The 5fδ level of ON¹⁴⁺ at R = 5 bohr

An electron in ℝ³ has H = −½Δ − 8/r_A − 7/r_B in atomic units, with A and B fixed 5 apart. In ξ = (r_A+r_B)/5 and η = (r_B−r_A)/5, 5fδ has axial angular momentum m = 2, one node in ξ and one node in η. We enclose the 5fδ eigenvalue E.

Bounds are rounded outwards (lower ones down, upper ones up). Gaps and percentages come from the printed numbers, unless stated otherwise.

At R = 0 the level is the 5f state of charge 15, at −9/2. 4dδ and 5fδ never cross, so at large R they end at −2 (n = 4 on A) and −49/32 (n = 4 on B), 5fδ with parabolic numbers n₁ = 1, n₂ = 0.

With E = −(2/25)p², 2r_Ar_B(H−E) splits into
X = −∂(ξ²−1)∂ + 4/(ξ²−1) + p²(ξ²−1) − 75ξ on ξ > 1 and Y = −∂(1−η²)∂ + 4/(1−η²) + p²(1−η²) − 5η on |η| < 1.
Let α be X's second eigenvalue, and β Y's second. Both grow with p, and they cancel at the p of 5fδ. So any p and λ with α ≥ λ ≥ −β prove E ≥ −(2/25)p², and the reverse inequalities prove the reverse.

For a lower bound take p = 6.03 and λ = −35.5, and put ν = 75/2p = 1250/201 and x = 12.06(ξ−1). Expand in Laguerre functions, f = x e^(−x/2) Σ cₖLₖ⁽²⁾(x), whose squared norms go as the binomials C(k+2,2). X is the diagonal 24.12(k+3/2) − ν(ν−1) − 75, plus D†D with D = x d/dx + x/2 − 1049/201, minus 24.12/(x+24.12). D†D is a sum of squares that link neighbouring k. The last term is −1 plus more squares, since f²x/(x+24.12) is the minimum of (f−d)² + xd²/24.12 over a second series d with coefficients dₖ. Dropping the squares that reach k ≥ 4 can only lower X + 35.5. It leaves a diagonal tail ≥ 59.7 and this form, exact in the proof and rounded here:
−36.78c₀² − 37.97c₁² + 68.78c₂² + 355.8c₃² + (4.219c₀ + 3c₁)² + 3(3.219c₁ + 4c₂)² + 6(2.219c₂ + 5c₃)² + (c₀ − d₀)² + 3(c₁ − d₁)² + 6(c₂ − d₂)² + 10(c₃ − d₃)² + 0.1244(d₀ − d₁)² + 0.4975(d₁ − d₂)² + 1.244(d₂ − d₃)².
Gaussian elimination, here and below on the exact form, gives the pivots 1.12 (d₀), −18.9 (c₀), 3.61 (d₁), 11.0 (c₁), 7.66 (d₂), 13.9 (c₂), 11.0 (d₃), 193 (c₃). Each negative one counts an eigenvalue under λ, and with one negative pivot, α ≥ −35.5.

On series Σ (2l+1)uₗPₗ⁽²⁾(η) of associated Legendre functions, Y − 35.5 has the form Σ C(l+2,4)[(2l+1)(l²+l−40.5)uₗ² + 5(l+3)(uₗ−uₗ₊₁)² + 36.3609(l+3)(l+4)(uₗ−uₗ₊₂)²/(2l+3)]. Dropping the squares that reach l ≥ 9 leaves a tail ≥ 49.5 and this symmetric 7×7 band matrix:
l | diagonal | to l+1 | to l+2 | pivot
2 | 8.332 | −25 | −155.8 | 8.33
3 | 25.92 | −150 | −848.4 | −49.1
4 | 840.0 | −525 | −2777 | 5695
5 | 5779 | −1400 | −7048 | 2357
6 | 23963 | −3150 | −15272 | 17269
7 | 45793 | −6300 | – | 21497
8 | 134027 | – | – | 120517
With one negative pivot, β ≥ 35.5 and E ≥ −(2/25)(6.03)² ≥ −2.909.

For an upper bound keep every square, but set the coefficients with k ≥ 4 or l ≥ 9 to zero, which can only raise α and β. At p = 6, λ = −35.7 and ν = 25/4, X + 35.7 gives
−37.11c₀² − 39.34c₁² + 65.33c₂² + 348.9c₃² + (4.25c₀ + 3c₁)² + 3(3.25c₁ + 4c₂)² + 6(2.25c₂ + 5c₃)² + 10(1.25c₃)² + (c₀ − d₀)² + 3(c₁ − d₁)² + 6(c₂ − d₂)² + 10(c₃ − d₃)² + 0.125(d₀ − d₁)² + 0.5(d₁ − d₂)² + 1.25(d₂ − d₃)² + 2.5d₃²,
with pivots 1.13 (d₀), −18.9 (c₀), 3.61 (d₁), 10.3 (c₁), 7.66 (d₂), −0.259 (c₂), 15.5 (d₃), 15644 (c₃), so α < −35.7. Y − 35.7 gives Σ C(l+2,4)[(2l+1)(l²+l−40.7)uₗ² + 5(l+3)(uₗ−uₗ₊₁)² + 36(l+3)(l+4)(uₗ−uₗ₊₂)²/(2l+3)]:
l | diagonal | to l+1 | to l+2 | pivot
2 | 5.786 | −25 | −154.3 | 5.79
3 | 10.5 | −150 | −840 | −97.5
4 | 783.9 | −525 | −2749 | 3508
5 | 5624 | −1400 | −6978 | 782
6 | 23602 | −3150 | −15120 | 3946
7 | 74696 | −6300 | – | −213392
8 | 197233 | – | – | 194047
With 2 negative pivots, β < 35.7 and E < −2.880.

Keeping N Laguerre and L Legendre terms, and tuning p, gives these bounds on E. The spreads are the distances between the two bounds on α, and on β, at the true p.
N | L | α spread | β spread | lower | upper | gap/(−E) | time
0 | 0 | – | – | −5.69 | none | – | 7 ms
3 | 3 | 0.7 | 21 | −4.24 | −2.80 | 50% | 10 ms
3 | 5 | 0.7 | 3 | −3.07 | −2.87 | 6.9% | 8 ms
4 | 7 | 0.005 | 0.08 | −2.8950 | −2.8911 | 0.13% | 10 ms
4 | 9 | 0.005 | 0.0007 | −2.89153 | −2.89127 | 0.0090% | 7 ms
5 | 11 | 1×10⁻⁶ | 3×10⁻⁶ | −2.89133309 | −2.89133289 | 6.9×10⁻⁶% | 7 ms
The first row, with no squares, solves 10p + 37.5/p − 1406.25/p² = 69. With long cuts but one whole group of squares omitted, the bound is −4.68 without p²(1−η²) (62% too low), −3.36 without D†D (16% too low), −3.26 without 5(1−η) (13% too low) and −2.8990 without the differences of the dₖ (0.27% too low).

Uncertified, the eigenfunctions of X and Y for 5fδ have ⟨ξ⟩ = 1.488, ⟨ξ²⟩ = 2.340, ⟨η⟩ = −0.609 and ⟨η²⟩ = 0.447. So ⟨1/r_A⟩ = (2/5)(1.488 − 0.609)/(2.340 − 0.447) = 0.186, ⟨1/r_B⟩ = (2/5)(1.488 + 0.609)/(2.340 − 0.447) = 0.443. Their unrounded values give ⟨−½Δ⟩ = 1.70 and, by the virial theorem, dE/dR = 0.24.

Stretching ON¹⁴⁺ in 5fδ, cuts that reach a gap of 0.01% before rounding give:
R | p | N | L | E
2.5 | 3.4 | 4 | 6 | [−3.7370, −3.7366]
5 | 6.0 | 5 | 8 | [−2.8915, −2.8913]
8 | 8.8 | 4 | 11 | [−2.4259, −2.4256]
12 | 12 | 4 | 13 | [−2.1493, −2.1490]
20 | 20 | 4 | 17 | [−1.9136, −1.9134]
40 | 37 | 4 | 24 | [−1.7269, −1.7268]